A conformal image of the disc, of degree 3

The region is the image of |z| < 1 under f = z + z²/3 + 2z³/9. Bound the lowest eigenvalue λ of the continuum −∇² with a hard wall.

Bounds are rounded outwards (lower ones down, upper ones up). Gaps and percentages come from the printed bounds.

Here f′ = 1 + 2z/3 + 2z²/3. As (1 − z)f′ = 1 − z/3 − 2z³/3 has a positive real part, f is close-to-convex and so one-to-one (Kaplan). Pulled back to the disc, with z = r exp(iθ), the problem is −∇²ψ = λ|f′|²ψ. The area is π(1 + 2/9 + 4/27) ≤ 1.37038π, so with j = 2.4048255…, Faber–Krahn gives λ ≥ j²/1.37038 ≥ 4.220. The trial state 1 − r² gives λ ≤ 1/(1/6 + 1/54 + 1/135) ≤ 5.193. The torsion function solves −∇²w₁ = |f′|² term by term:

source | term of w₁ | ∫source×w₁/π
1 | (1 − r²)/4 | 11/72
4r²/9 | (1 − r⁴)/36 | 113/4860
4r⁴/9 | (1 − r⁶)/81 | 0.01182
4r/3 × cos θ | (r − r³)/6 × cos θ | 2/81
8r³/9 × cos θ | (r − r⁵)/27 × cos θ | 61/7290
4r²/3 × cos 2θ | (r² − r⁴)/9 × cos 2θ | 1/162

The last column adds up to m₁ ≤ 0.22709. The disc with the same torsional rigidity πm₁ has a lower level (Kohler-Jobin), so λ ≥ j²/√(8m₁) ≥ 4.2906. Iterate −∇²wₙ₊₁ = |f′|²wₙ exactly, with mₙ = ∫|f′|²wₙ/π and m₀ = area/π. Then wₙ has the energy m₂ₙ₋₁/m₂ₙ, an upper bound, and the variance m₂ₙ₋₂/m₂ₙ − (m₂ₙ₋₁/m₂ₙ)². From below, Payne–Rayner's (∫ψ)² ≥ (4π/λ)∫ψ² gives λ²ⁿ⁺¹ ≥ 4/m₂ₙ, and Temple can use λ₂ ≥ 8.44, twice Faber–Krahn's bound (Krahn–Szegő).

n | m₂ₙ₋₁ | m₂ₙ | variance | Payne–Rayner | Temple | upper | Temple's gap/upper | time so far
1 | 0.227080 | 0.0505243 | 6.923 | 4.2939 | 2.739 | 4.4945 | 39% | <1 ms
2 | 0.0116122 | 0.00268320 | 0.10 | 4.3120 | 4.303 | 4.328 | 0.58% | 4 ms
3 | 0.000620609 | 0.000143570 | 0.0035 | 4.3151 | 4.32184 | 4.32270 | 0.020% | 10 ms

The best mixtures of the first two, three and four iterates put λ in [4.311, 4.324], [4.322469, 4.322501] and [4.322498, 4.322499]. Against the last upper bound, Faber–Krahn is 2.4% too low, and Kohler-Jobin 0.74%.